Two electrons around a nucleus of mass 5 in two dimensions, odd under reflection, symmetric: for which nuclear charges is there provably no bound state?

Electrons 1 and 2 move in a plane around a nucleus of mass 5, particle 3, whose charge Z > 0 need not be whole. Masses are in units of the electron's. The distances of 1 and 2 from the nucleus are a and b, and from each other u. ∇ acts on the coordinates of all three, each scaled by the square root of its mass, and the centre of mass is at rest. E is the bottom of the spectrum for states with orbital angular momentum 0 whose spatial wave function is odd under y → −y and symmetric in 1 and 2. In units of 1/Z bohr and Z² hartree, with λ = 1/Z,
  H = −∇²/2 + V, with V = −1/a − 1/b + λ/u.
With electron 2 in its lowest p orbital (this symmetry rules out an s orbital) and electron 1 far away, the energy is E₀ = −5/27, so E ≤ E₀. The task is to prove that E = E₀, so that nothing lies below this threshold, for as small a λ as possible, and without a basis set. For λ < 1 the far particle feels a net Coulomb attraction, which always binds it, so no proof can pass λ = 1. Variational calculations at six values of λ > 1 find no bound state (computed).

The configurations are |a − b| ≤ u ≤ a + b. The cosines of the triangle's angles at 1, 2 and 3 are c₁ = (a² + u² − b²)/(2au), c₂ = (b² + u² − a²)/(2bu) and c = (a² + b² − u²)/(2ab). The Cartesian coordinates x₁, y₁, x₂, y₂ are measured from 3. If E < E₀, the lowest state is unique and has no nodes beyond those that its symmetry forces, so it is χ times a function of a, b and u that is symmetric in a and b, where χ = (x₁y₂ − y₁x₂)(a² − b²). As ∇²χ = 0, ∇²(χf) = χΔf, where Δf = ∇²f + 2∇χ·∇f/χ. Then
  |∇a|² = 6/5, |∇b|² = 6/5, |∇u|² = 2, ∇a·∇b = c/5, ∇a·∇u = c₁, ∇b·∇u = c₂, Δa = 18/(5a) + 4(1.2a − 0.2bc)/(a² − b²), Δb = 18/(5b) + 4(0.2ac − 1.2b)/(a² − b²), Δu = 10/u.

The local energy of φ = χ exp(−S₀ − S) is
  W = Hφ/φ = V + Δ(S₀ + S)/2 − |∇(S₀ + S)|²/2.
For any state ψ of this form, integration by parts gives ⟨ψ|H − W|ψ⟩ = ∫|∇ψ − ψ∇φ/φ|²/2 ≥ 0, so E ≥ inf W (Barta's inequality), and φ need not be normalizable. Here S must be finite inside the region. It may have cusps, but no kink across a surface, which would add a delta function to W. There is nothing to spare far away, so as a → ∞, φ must decay in b exactly as the orbital does, as exp(−5b/9). So fix S₀ = 5ab/(9(a + b)), which does that for either electron, and allow only terms in S that do not disturb it. Write
  u(W − E₀) = M + λ,
where M does not depend on λ. Then E = E₀ whenever λ ≥ −inf M. M is concave in the coefficients of S, so optimizing them is a convex problem with one constraint for each configuration, and only a few constraints are active. Adding a multiple of f to S changes M at the rate u(Δf/2 − ∇(S₀ + S)·∇f). It can raise the best bound by at most its coefficient times the sum of these rates, weighted by the active constraints' Lagrange multipliers. Limits are for ε → 0⁺. Where M diverges, the constraint is that its leading coefficient is not negative, and the rates are those of that coefficient. The rates use the printed coefficients. Multipliers and optimized values are only computed. The multipliers add up to 1, apart from those where M diverges, and negligible ones are left out. “Proved” means that M ≥ the bound, with its denominators cleared, was verified rigorously for all configurations by Bernstein subdivision. Proved bounds on M are rounded down, and the final limit on Z is rounded to the safe side.

With S = 0,
  M = −u/a − u/b + 5u/27 + u(10a² − 15ab + 10b² − u²)/(9ab(a + b)) − 5u(6a⁴ + a³b + ab³ − abu² + 6b⁴)/(162(a + b)⁴).
Start with S = α ln(10 + a + b).
With α = 3, M ≥ −1.78 is proved, which covers λ ≥ 1.78.
At the optimum, the active constraints are:
  (1) a = 1/ε + 2.7, b = 2.7, u = 1/ε (particle 1 far away, in line on the same side of 3): M → −α/9 − 13/9, multiplier 0.78
  (2) a = 2.5, b = 2.5, u = 5 (in line on opposite sides of 3): M = −α²/45 + 673α/1350 − 3965/1296, multiplier 0.22

Each new term comes from a scan of simple ones, whose constants, like that in the starting S, are sized from a computed bound state of a related system. Every candidate in turn is added, with all the coefficients roughly optimized, and one is picked by how much it narrows the gap to λ = 1, with a penalty for a long Δf. The other candidates shown are sampled afterwards, favouring those that gain, but leaving out any that beat it or nearly tie. Pairs of the candidates shown are tried too, though some may be skipped. A pair is kept only if it looks clearly better than those tried that include the term picked and have no tiny coefficient. The search also tries dropping a term that it added earlier, or changing any constant in it. These tries are reported only when they are adopted.

Round 1. About 60 candidates are tried for a term βf, including these:
  f = ab(a² + b² − u²)/(a + b)³, Δf = 2(15a⁶ − 30a⁵b − 35a⁴b² − 15a⁴u² − 40a³b³ + 27a³bu² − 35a²b⁴ + 60a²b²u² − 30ab⁵ + 27ab³u² + 3abu⁴ + 15b⁶ − 15b⁴u²)/(5ab(a + b)⁵).
  f = ab/((5 + a + b)(a + b)), Δf = (500a² − 750ab + 500b² − 50u² + 195a³ − 255a²b − 255ab² − 15au² + 195b³ − 15bu² + 19a⁴ − 20a³b − 58a²b² − a²u² − 20ab³ − 4abu² + 19b⁴ − b²u²)/(5ab(5 + a + b)³(a + b)).
  f = 1/(30 + a + b + u).
  f = ln(20 + u), Δf = 10/(u(20 + u)) − 2/(20 + u)².
  f = u/(5 + a + b)², Δf = 10/(u(5 + a + b)²) − 4(c₁ + c₂)/(5 + a + b)³ − 36u/(5a(5 + a + b)³) − 36u/(5b(5 + a + b)³) − 8u(1.2a − 0.2bc)/((5 + a + b)³(a² − b²)) − 8u(0.2ac − 1.2b)/((5 + a + b)³(a² − b²)) + 12u(6 + c)/(5(5 + a + b)⁴).
With all the coefficients optimized again:
  f | rates at (1), (2) | weighted sum | best β | bound
  ab(a² + b² − u²)/(a + b)³ | −1.2, 3.5 | −0.17 | no gain (meaning under about 1% of what is left to gain)
  ab/((5 + a + b)(a + b)) | 0, −0.15 | −0.033 | no gain
  1/(30 + a + b + u) | 0, −0.0040 | −0.00088 | −47 | −1.74
  ln(20 + u) | 0.56, 0.056 | 0.45 | 0.26 | −1.67
  u/(5 + a + b)² | 0, −0.047 | −0.010 | −2.1 | −1.75
Keep ln(20 + u), so that S = α ln(10 + a + b) + β ln(20 + u).
With β = 0.3 and α = 3.5, M ≥ −1.68 is proved, which covers λ ≥ 1.68.
At the optimum, the active constraints are:
  (1) a = 1/ε + 2.8, b = 2.8, u = 1/ε + 1.2 (particle 1 far away, 55° apart as seen from 3): M → −11α/126 + 20β/63 − 277/189, multiplier 0.52
  (2) a = 1/ε + 2.8, b = 2.8, u = 1/ε + 5 (particle 1 far away, 142° apart as seen from 3): M → 4α/63 − 55β/126 − 334/189, multiplier 0.37
  (3) a = 3.25, b = 3.05, u = 6.3 (in line on opposite sides of 3): multiplier 0.11

Round 2. About 60 candidates are tried for a term γf, including these:
  f = a²b²/(20 + a + b)³.
  f = a²b²/(a + b)³, Δf = 2(25a⁴ − 10a³b − 40a²b² − a²u² − 10ab³ − 5abu² + 25b⁴ − b²u²)/(5(a + b)⁵).
  f = ln(100 + a² + b²), Δf = 4(3600 + 29a² + 29b² + u²)/(5(100 + a² + b²)²).
  f = ab(a² + b² − u²)/(5 + a + b)³.
With all the coefficients optimized again:
  f | rates at (1), (2), (3) | weighted sum | best γ | bound
  a²b²/(20 + a + b)³ | 1.1, 1.1, 0.0045 | 0.98 | 0.22 | −1.60
  a²b²/(a + b)³ | 1.1, 1.1, −0.76 | 0.90 | 0.074 | −1.64
  ln(100 + a² + b²) | −0.13, 0.17, 0.50 | 0.050 | no gain
  ab(a² + b² − u²)/(5 + a + b)³ | −0.838, 1.15, 0.444 | 0.039 | no gain
Keep a²b²/(20 + a + b)³, so that S = α ln(10 + a + b) + β ln(20 + u) + γa²b²/(20 + a + b)³.
With γ = 0.2, β = 0.3 and α = 3.6, M ≥ −1.62 is proved, which covers λ ≥ 1.62.
At the optimum, the active constraints are:
  (1) a = 29.95, b = 2.85, u = 32.8 (in line on opposite sides of 3): multiplier 0.49
  (2) a = 1/ε + 3.8, b = 3.8, u = 1/ε + 0.1 (particle 1 far away, 13° apart as seen from 3): M → −103α/342 + 185β/342 − 4γ/15 − 326/513, multiplier 0.26
  (3) a = 3.5, b = 3.4, u = 6.9 (in line on opposite sides of 3): multiplier 0.25

Round 3. About 55 candidates are tried for a term δf, including these:
  f = u²/(20 + a + b)².
  f = ab/(5 + a + b)².
  f = a³b³/(a + b)⁵, Δf = 2ab(9a⁴ − 7a³b − 12a²b² − 7ab³ − 2abu² + 9b⁴)/(a + b)⁷.
  f = ab(a² + b² − u²)/(a + b)³.
  f = ln(100 + a² + b²).
With all the coefficients optimized again:
  f | rates at (1), (2), (3) | weighted sum | best δ | bound
  u²/(20 + a + b)² | −0.44, 1.7, −0.018 | 0.22 | 0.54 | −1.53
  ab/(5 + a + b)² | −0.066, −0.19, −0.067 | −0.098 | −4.3 | −1.36
  a³b³/(a + b)⁵ | 0.13, 0, −0.33 | −0.019 | no gain
  ab(a² + b² − u²)/(a + b)³ | 2.4, −4.0, 3.7 | 1.1 | 0.023 | −1.59
  ln(100 + a² + b²) | 0.28, −0.22, 0.50 | 0.21 | 1.3 | −1.46
Keep ab/(5 + a + b)², so that S = α ln(10 + a + b) + β ln(20 + u) + γa²b²/(20 + a + b)³ + δab/(5 + a + b)².
With δ = −4, γ = 0.5, β = 0.5 and α = 5.2, M ≥ −1.38 is proved, which covers λ ≥ 1.38.
At the optimum, the active constraints are:
  (1) a = 40, b = 2.3, u = 40.6 (104° apart as seen from 3): multiplier 0.7
  (2) a = 1/ε + 5.4, b = 5.4, u = 1/ε (particle 1 far away, in line on the same side of 3): M → −4α/9 + 5β/9 − 2.4γ − δ/3 + 5/9, multiplier 0.15
  (3) a = 46.6, b = 2.3, u = 46.3 (81° apart as seen from 3): multiplier 0.15

Round 4. Try other constants in the term a²b²/(20 + a + b)³, written as a²b²/(k + a + b)³:
  k = 3: −1.17
  k = 10: −1.24
  k = 50: −1.48
  k = 100: −1.55
Keep k = 3, so that S = α ln(10 + a + b) + β ln(20 + u) + γa²b²/(3 + a + b)³ + δab/(5 + a + b)².
With δ = −5.5, γ = 0.55, β = 0.43 and α = 5.5, M ≥ −1.177 is proved, which covers λ ≥ 1.177.
At the optimum, the active constraints are:
  (1) a = 12.05, b = 3.95, u = 16 (in line on opposite sides of 3): multiplier 0.68
  (2) a = 142.8, b = 2.8, u = 140 (in line on the same side of 3): multiplier 0.3
  (3) a = 1/ε + 0.3, b = 0.3, u = 1/ε (particle 1 far away, in line on the same side of 3): M → 47α/9 + 5β/9 + 4.4γ + 16δ/3 − 29/9, multiplier 0.02

Round 5. About 55 candidates are tried for a term ηf, including these:
  f = 1/(30 + a + b + u).
  f = 1/(5 + u), Δf = 4/(5 + u)³ − 10/(u(5 + u)²).
  f = ab/(20 + a + b)².
  f = ln(5 + u), Δf = 10/(u(5 + u)) − 2/(5 + u)².
  f = (a − b)²/(20 + u)².
  f = a³b³/(a + b)⁵.
With all the coefficients optimized again:
  f | rates at (1), (2), (3) | weighted sum | best η | bound
  1/(30 + a + b + u) | 0.0026, −0.00054, 0 | 0.0016 | 65 | −1.105
  1/(5 + u) | 0.020, −0.0036, 0 | 0.013 | 6.2 | −1.106
  ab/(20 + a + b)² | −0.033, −0.027, 5.3 | 0.075 | 0.80 | −1.156
  ln(5 + u) | −0.39, 0.52, 0.56 | −0.098 | −1.3 | −1.096
  (a − b)²/(20 + u)² | 0.13, −0.89, −12 | −0.42 | −0.29 | −1.106
  a³b³/(a + b)⁵ | −0.14, 0.053, 0 | −0.079 | −0.11 | −1.166
Keep ln(5 + u), so that S = α ln(10 + a + b) + β ln(20 + u) + γa²b²/(3 + a + b)³ + δab/(5 + a + b)² + η ln(5 + u).
With η = −1.2, δ = −4.9, γ = 0.555, β = 1.94 and α = 4.9, M ≥ −1.099 is proved, which covers λ ≥ 1.099.
At the optimum, the active constraints are:
  (1) a = 41.9, b = 3, u = 41.4 (78° apart as seen from 3): multiplier 0.85
  (2) a = 5.1, b = 5.1, u = 10.2 (in line on opposite sides of 3): multiplier 0.09
  (3) a = 1/ε + 5.6, b = 5.6, u = 1/ε + 11.2 (particle 1 far away, in line on opposite sides of 3): M → −59α/252 − 5β/9 − 8γ/3 − 29δ/84 − 5η/9 + 7/27, multiplier 0.06
  (4) a = 1/ε² + 0.5/ε, b = 0.5/ε, u = 1/ε² + 1/ε (both far away, in line on opposite sides of 3): εM → 10/27 − 2γ/3, multiplier 0.15
  (5) a = 1/ε + ε, b = ε, u = 1/ε (particle 2 at 3, particle 1 far away, in line on the same side of 3): εM → 9α/5 + 9δ/5, multiplier 0.045

Round 6. About 50 candidates are tried for a term ζf, including these:
  f = a²b²/(20 + a + b)⁴.
  f = ln(500 + (a − b)²).
  f = ab/(5 + a + b)³.
  f = ab(a² + b² − u²)/(a + b)³.
With all the coefficients optimized again:
  f | rates at (1), (2), (3), (4), (5) | weighted sum | best ζ | bound
  a²b²/(20 + a + b)⁴ | 0.0018, −0.00066, 0, 0, 0 | 0.0015 | 4.4 | −1.092
  ln(500 + (a − b)²) | 0.012, 0.17, 0.91, 0, −3.6 | −0.082 | −0.34 | −1.076
  ab/(5 + a + b)³ | −0.0015, −0.0066, 0, 0, 0 | −0.0019 | −4.4 | −1.092
  ab(a² + b² − u²)/(a + b)³ | −0.43, 4.0, 8.9, 1.3, 0 | 0.72 | no gain
Keep ln(500 + (a − b)²), so that S = α ln(10 + a + b) + β ln(20 + u) + γa²b²/(3 + a + b)³ + δab/(5 + a + b)² + η ln(5 + u) + ζ ln(500 + (a − b)²).
With ζ = −0.34, η = −1.2, δ = −5.6, γ = 0.55, β = 1.77 and α = 4.93, M ≥ −1.079 is proved, which covers λ ≥ 1.079.
The search went further, but those steps are left out, as each gained little or was not proved.

In all, S = 4.93 ln(10 + a + b) + 1.77 ln(20 + u) + 0.55a²b²/(3 + a + b)³ − 5.6ab/(5 + a + b)² − 1.2 ln(5 + u) − 0.34 ln(500 + (a − b)²)
proves that no such state lies below the threshold if Z ≤ 0.926.